Boundary terms in a cluster bound for the Hubbard model on a chain with triangles, pentagons and four sites per cell at n = 1/4

Spin-½ electrons move on an infinite one-dimensional lattice with sites A, B, C and D in each cell. Each cell's bonds, with the far end's cell offset in brackets, are of five types:
  α: A–C
  β: B–D
  γ: C–D, D–C(1)
  δ: B–B(1)
  ζ: C–C(1)
Coordination numbers are 1 for A, 3 for B and D, and 5 for C.

  H = −Σ_bonds t T_ij + Σ_sites U d_i,

with T_ij = Σ_σ (c†_iσ c_jσ + h.c.), n_i = n_i↑ + n_i↓ and d_i = n_i↑ n_i↓. Here t = 1 and U = 1. There are n = 1/4 electrons per site, or 1 per cell, and e is the ground-state energy per site.

Take the cluster B0 C0 D0 A1 B1 C1, with sites numbered 1 to 6 in that order. Sites are named by position, so B1 is site B of cell 1. Which equalities between the means of equivalent operators raise its lower bound on e most, starting from equal weights?

Bounds are rounded outwards (lower ones down, upper ones up). Gaps and percentages come from the printed numbers.

Averaging a ground state over the lattice's symmetries keeps its energy and gives equivalent terms equal means. So if a cluster operator h has the same total coefficient, for each type of term, as one cell of H − μ Σ n_i, then 4e − μ = ⟨h⟩, which is at least the lowest level λ of h over all sectors of particle number and Sᶻ. Each bound has its own best μ, and a cluster's means refer to a mixture of the lowest states of h with the right density. The cluster has the bonds α 46, β 13, γ 23 36, δ 15, ζ 26. Equal weights give
  h = −(T_13 + T_15 + T_23 + T_26 + T_36 + T_46) + (d_3 + d_4) + 0.5(d_1 + d_2 + d_5 + d_6) − μ[(n_3 + n_4) + 0.5(n_1 + n_2 + n_5 + n_6)],
and e ≥ −0.8944 at μ ≈ −3.44. The largest sector has 400 states. Some of the means that should agree are (uncertified)
  d_2 0.049, d_6 0.074;
  T_23 0.742, T_36 0.817;
  n_1 0.192, n_5 0.063;
  n_2 0.490, n_6 0.594.

Upper bounds come from trial states. Uncorrelated sites, filled at random so as to minimize just the on-site terms, have energy 0. A Hartree–Fock state (local spins up to 0.03, hardly any net spin) gives e ≤ −0.7256. Matrix-product states of bond dimension 16, 40 and 100 give e ≤ −0.7215, −0.7246 and −0.7253. A gap is the distance from a lower bound to −0.7256, relative to the energy 0.7256 gained over the uncorrelated sites.

If operators F and G are equivalent in the lattice, a multiple of F − G may be added to h, and the best one forces ⟨F⟩ = ⟨G⟩. We write X_ij = Σ_σ (c†_iσ c_jσ + h.c.) n_i,−σ and Y_ij = Σ_σ (c†_iσ c_jσ + h.c.)(n_i,−σ − n_j,−σ)². For the five types of operator whose means disagree most, among simple ones on up to three orbitals, imposing just the most violated relation gives
  T_16 − T_56, with mean 0.289: e ≥ −0.8822;
  n_1 − n_5, with mean 0.129: e ≥ −0.8823;
  Y_16 − Y_56, with mean 0.127: e ≥ −0.8877;
  n_6 − n_2, with mean 0.104: e ≥ −0.8926;
  T_14 − T_45, with mean 0.083: e ≥ −0.8822.
Each step below makes such trials and keeps the best, reoptimizing all coefficients. An arrow is a translation, and ~ another symmetry.
step | F | G | their sites | ⟨F⟩, ⟨G⟩ before | both after | lower bound | its rise as a share of the starting gap
1 | T_16 | T_56 | B0 C1 ~ B1 C1 | 0.671, 0.382 | 0.544 | −0.8822 | 7.2%
2 | n_6 | n_2 | C1 → C0 | 0.610, 0.501 | 0.555 | −0.8802 | 1.2%
3 | X_61 | X_65 | C1 B0 ~ C1 B1 | 0.141, 0.137 | 0.140 | −0.8802 | 0%

Steps 1 and 3 bring in operators that h did not contain. Rounded to three decimals, the final certificate, at μ = −3.386, adds to h
  0.338(T_16 − T_56) + 0.145(n_6 − n_2) + 0.05(X_61 − X_65).
With 0, 1, 2, … electrons the lowest levels are about 0.00, −0.135, −0.135, 0.57, 1.44, 3.64, 5.92, 8.85, 11.89, 15.99, 20.46, 25.63, 31.09. The proved minimum gives e ≥ [−0.1348 − 3.386]/4 = −0.8802.

Optimizing the weights of H's terms imposes 5 relations and gives −0.8803. Whole families, with S_i the spin at i, P_ij = c†_i↑ c†_i↓ c_j↓ c_j↑ + h.c., S_ij = ½ c†_i σ c_j + h.c. (σ being the Pauli matrices) and R_kij = c†_k↑ c†_k↓ (c_i↓ c_j↑ + c_j↓ c_i↑) + h.c., add to that:
family | more relations | lower bound | share of that gap closed
+ the families on up to two orbitals together | 43 | −0.8802 | 0.1%
+ the families on up to three orbitals together | 105 | −0.8802 | 0.1%
The families T_ij, Y_ij, R_kij, n_i n_j, S_i·S_j, X_ij, n_k T_ij, S_k·S_ij, P_ij, n_i d_j, d_i d_j, d_k T_ij, n_k n_i n_j, n_k S_i·S_j and d_k S_i·S_j, with 105 relations in all, gain next to nothing alone and have no row. The last row took <0.1 s from a warm start, and the three chosen relations reach 100% of its gain over their starting point.

The gap 0.1546 of the best bound splits among the terms of H by the difference of their uncertified means:
term | coefficient per site | mean in the bound | in the best trial state | part of the gap
T_ij on α bonds | −0.25 | 0.3233 | 0.3388 | −0.004
T_ij on β bonds | −0.25 | 0.3677 | 0.3549 | 0.003
T_ij on γ bonds | −0.5 | 0.7763 | 0.6602 | 0.058
T_ij on δ bonds | −0.25 | 0.2501 | 0.2760 | −0.006
T_ij on ζ bonds | −0.25 | 1.1089 | 0.6980 | 0.103
Four smaller terms, not listed, make up 0.001.

Result: −0.8802 ≤ e ≤ −0.7256, a gap of 21%. The lower bound comes from step 3, as worked above.